Two-electron density-matrix bounds for ZrN, (9e, 10o)

The bond length is set to 1.71 Å. H is the Coulomb Hamiltonian of 9 electrons in the 10 natural orbitals of a ²A₁ CASSCF/def2-SVP (core potential on Zr) solution, with 5 inner orbitals (3 a₁, 1 b₁, 1 b₂) kept full. This finite model is defined by its integrals in double precision, and its lower bounds say nothing about the continuum.

Orbitals (C2v labels; main atomic weights; outer means beyond the valence shells):
1 (a₁): mainly s (σ); N 2s 85%, Zr 4d 11%
2 (a₁): σ; N 2p 57%, Zr 4d 34%
3 (b₁), 4 (b₂): π; N 2p 61%, Zr 4d 38%
5 (a₁): Zr 5sσ
6 (b₁), 7 (b₂): π*; Zr 4d 55%, N 2p 38%
8 (a₁): σ*; Zr 4d 39%, N 2p 37%, non-valence 17%
9 (a₁): outer N sσ
10 (a₂): outer N dδ

The determinant Φ with occupations |2222100000⟩ and unpaired spins up lies at −100.8042 hartree. E is H's lowest doublet eigenvalue, in millihartree (mEh) from there, and −E will be called the correlation energy. How closely does each positivity condition bound E, and what does it forbid?

Energy bounds are rounded outwards (lower ones down, upper ones up). The gaps and percentages that follow come from the printed numbers, and are rounded down where marked ≥.

⟨H⟩ is linear in the one- and two-electron density matrices (the moments), so its minimum under conditions that every state obeys is a lower bound, here certified in interval arithmetic. The minimizing moments are called the optimum. With annihilators a, occupations n = a†a and their total N, ⟨B†B⟩ ≥ 0 for any linear combination B of monomials aa (D), a†a† (Q) or a†a (G). For aaa (T1) or a†aa (T2), the three-electron terms cancel in ⟨B†B + BB†⟩ ≥ 0. T2′ is ⟨B†B + CC†⟩ ≥ 0, where C is of type a†aa and B adds single annihilators to it. The moments are averaged over the doublet (Ψ's below, too), and obey the sum rules ⟨S²⟩ = 3/4 and ⟨X(N − 9)⟩ = 0 for X = 1 or a†a. So the 9 electrons form 12 singlet and 24 triplet pairs, and the 11 holes 35/2 and 75/2. The 755 distinct moments fill blocks of these sizes.
operators | A₁ | A₂ | B₁ | B₂
D, Q, spin 0 | 22 | 9 | 12 | 12
D, Q, spin 1 | 12 | 9 | 12 | 12
G, spin 0 | 34 | 18 | 24 | 24
G, spin 1 | 34 | 18 | 24 | 24
T1, spin 1/2 | 93 | 73 | 82 | 82
T1, spin 3/2 | 24 | 32 | 32 | 32
T2, spin 1/2 | 284 | 220 | 248 | 248
T2, spin 3/2 | 117 | 105 | 114 | 114

H couples Φ by V = 238 mEh to a function with occupations |2211111000⟩ that lies Δ = 1115 above it, so those two alone reach about Δ/2 − √(V² + Δ²/4) = −49. Full CI (6,996 ²A₁ functions) gives a state Ψ with the leading weights |2222100000⟩ 0.900, |2211111000⟩ 0.014, |2112110100⟩ 0.014, |2121101100⟩ 0.014, |2202120000⟩ 0.010, |2220102000⟩ 0.010 and occupations 1.978, 1.938, 1.936, 1.936, 1.001, 0.065, 0.065, 0.061, 0.017, 0.003. Ψ proves E ≤ −188.852 and is numerically exact, so a lower bound's gap to that is its own slack. Among cheaper upper bounds, CISD (183 functions) gives −167, CISDT (1,009 functions) gives −168 and CISDTQ (2,973 functions) gives −187.52, with excitations counted by orbital occupations.

In the ladder, Pauli caps each spin orbital at one electron. An eigenvalue is the least value of a condition's mean square over B with coefficients of norm 1, and the last column has those below −10⁻⁵ of the next two conditions, at each optimum.
conditions | E ≥ | gap | gap over −E | seconds | eigenvalues
D | −4952 | 4763.148 | 2522% | 0.5 | Q −3.2, G −14
D+Pauli | −3888 | 3699.148 | 1959% | 0.6 | Q −1.0, G −5.6
DQ | −2081 | 1892.148 | 1002% | 1.0 | G −3.3, T1 −0.50
DG | −227.2 | 38.348 | 20% | 1.1 | Q −0.19, T1 −0.19
DQG | −214.8 | 25.948 | 14% | 1.5 | T1 −0.015, T2 −0.015
DQG+T1 | −205.58 | 16.728 | 8.9% | 3.2 | T2 −0.0061, T2′ −0.0079
DQG+T2 | −195.23 | 6.378 | 3.4% | 19 | T1 −0.00067, T2′ −0.0023
DQG+T1+T2 | −195.12 | 6.268 | 3.3% | 22 | T2′ −0.0023
DQG+T1+T2′ | −190.541 | 1.689 | 0.89% | 15 | –

D alone lets orbital 1 [mainly s (σ)] hold 4.17 electrons, and Pauli closes 22% of the D gap.

The D+Pauli optimum violates Q, for example on orbitals 1 [mainly s (σ)] and 2 [σ]. Take B₁ = a†₁↑a†₁↓ and B₂ = a†₂↑a†₂↓.
rounded mean of | Ψ | D+Pauli
B₁†B₁ = (1−n₁↑)(1−n₁↓) = 1 − n₁↑ − n₁↓ + n₁↑n₁↓ | 0.003 | 1.723
B₂†B₂ = (1−n₂↑)(1−n₂↓) = 1 − n₂↑ − n₂↓ + n₂↑n₂↓ | 0.013 | 1.220
B₁†B₂ = a₁↓a₁↑a†₂↑a†₂↓ = a†₂↑a†₂↓a₁↓a₁↑ | 0.004 | −2.358
In the last column the cross term's size exceeds the Cauchy–Schwarz limit √(1.723×1.220) = 1.450. For B = B₁ + B₂, ⟨B†B⟩ = 1.723 + 1.220 − 2×2.358 = −1.773, against 0.024 in Ψ. In all, Q closes 49% of the D+Pauli gap. Imposing this 2×2 block alone gives E ≥ −3843, or 2.5% of the gain from Q. All of Q on these 2 orbitals gives E ≥ −3733, or 8.6% of that gain.

The DQ optimum violates G, for example on orbitals 3 [π] and 6 [π*]. For B = a†₃↑a₆↑, B†B = (1−n₃↑)n₆↑ = n₆↑ − n₃↑n₆↑ has the mean 0.029 in Ψ, but −1.198 in that optimum. In all, G closes 99% of the DQ gap. Imposing this inequality alone gives E ≥ −2054, or 1.4% of the gain from G. All of G on these 2 orbitals gives E ≥ −2018, or 3.4% of that gain.

The DG optimum violates Q, for example on orbital 5 [Zr 5sσ]. For B = a†₅↑a†₅↓, B†B = (1−n₅↑)(1−n₅↓) = 1 − n₅↑ − n₅↓ + n₅↑n₅↓ has the mean 0.001 in Ψ, but −0.040 in that optimum. In all, Q closes 32% of the DG gap. Imposing this inequality alone gives E ≥ −225.5, or 14% of the gain from Q.

The DQG optimum violates T1, for example on orbitals 5 [Zr 5sσ] and 9 [outer N sσ]. For B = a₉↑a₅↓a₅↑ (braces are anticommutators), {B†, B} = n₅↑n₅↓n₉↑ + (1−n₅↑)(1−n₅↓)(1−n₉↑) = 1 − n₅↑ − n₅↓ − n₉↑ + n₅↑n₅↓ + n₅↑n₉↑ + n₅↓n₉↑ has the mean 0.001 in Ψ, but −0.005 in that optimum. In all, T1 closes 36% of the DQG gap. Imposing this inequality alone gives E ≥ −214.6, or 2.2% of the gain from T1. All of T1 on these 2 orbitals gives E ≥ −214.6, or 2.2% of that gain.

The DQG optimum violates T2, for example on orbitals 1 [mainly s (σ)] and 5 [Zr 5sσ]. For B = a†₁↓a₅↓a₅↑, {B†, B} = (1−n₁↓)n₅↑n₅↓ + n₁↓(1−n₅↑)(1−n₅↓) = n₁↓ − n₁↓n₅↑ − n₁↓n₅↓ + n₅↑n₅↓ has the mean 0.002 in Ψ, but −0.007 in that optimum. In all, T2 closes 75% of the DQG gap. Imposing this inequality alone gives E ≥ −214.6, or 1.0% of the gain from T2. All of T2 on these 2 orbitals gives E ≥ −214.6, or 1.0% of that gain.

The DQG+T1 optimum violates T2, for example on orbitals 3 [π] and 10 [outer N dδ]. For B = a†₁₀↓a₁₀↑a₃↑, {B†, B} = n₃↑n₁₀↑(1−n₁₀↓) + (1−n₃↑)(1−n₁₀↑)n₁₀↓ = n₁₀↓ + n₃↑n₁₀↑ − n₃↑n₁₀↓ − n₁₀↑n₁₀↓ has the mean 0.0006 in Ψ, but −0.0004 in that optimum. In all, T2 closes 63% of the DQG+T1 gap. Imposing this inequality alone gives E ≥ −205.47, or 1.1% of the gain from T2. All of T2 on these 2 orbitals gives E ≥ −205.47, or 1.1% of that gain.

T2′ closes 73% of the DQG+T1+T2 gap. Its eigenvalue −0.0023 at that optimum belongs to B = 0.79 a₈↑ − 0.38 a₉↑ + 0.16 n₅↓a₅↑ + 0.15 a₅↑ − 0.11 a†₈↓a₈↑a₅↓ + …

The optima's moments, here and above, are uncertified. In this selection, n with no arrow counts both spins, and S is an orbital's spin.
rounded mean of | Ψ | DQG+T1+T2′ | DQG+T1 | DQG | DQ
n₁ | 1.978 | 1.978 | 1.975 | 1.971 | 1.000
n₂ | 1.938 | 1.935 | 1.921 | 1.920 | 1.000
n₃, n₄ | 1.936 | 1.933 | 1.923 | 1.917 | 1.000
n₅ | 1.001 | 1.002 | 1.014 | 1.024 | 1.000
n₆, n₇ | 0.065 | 0.068 | 0.077 | 0.076 | 1.000
n₈ | 0.061 | 0.064 | 0.068 | 0.070 | 1.000
n₉ | 0.017 | 0.017 | 0.018 | 0.025 | 0.999
n₁₀ | 0.003 | 0.003 | 0.004 | 0.006 | 0.001
a†₆↑a†₆↓a₃↓a₃↑ | −0.107 | −0.109 | −0.120 | −0.121 | −0.432
a†₈↑a†₈↓a₂↓a₂↑ | −0.102 | −0.103 | −0.110 | −0.105 | −0.173
a†₉↑a†₉↓a₁↓a₁↑ | −0.028 | −0.028 | −0.033 | −0.024 | 0.061
S₃·S₆ | −0.022 | −0.022 | −0.022 | −0.021 | 1.268
S₂·S₈ | −0.022 | −0.021 | −0.021 | −0.022 | 1.035

So −190.541 ≤ E ≤ −188.852. CISD provably holds at least 167/214.8 ≥ 77.7% of the correlation energy by DQG, and 167/190.541 ≥ 87.6% by DQG+T1+T2′.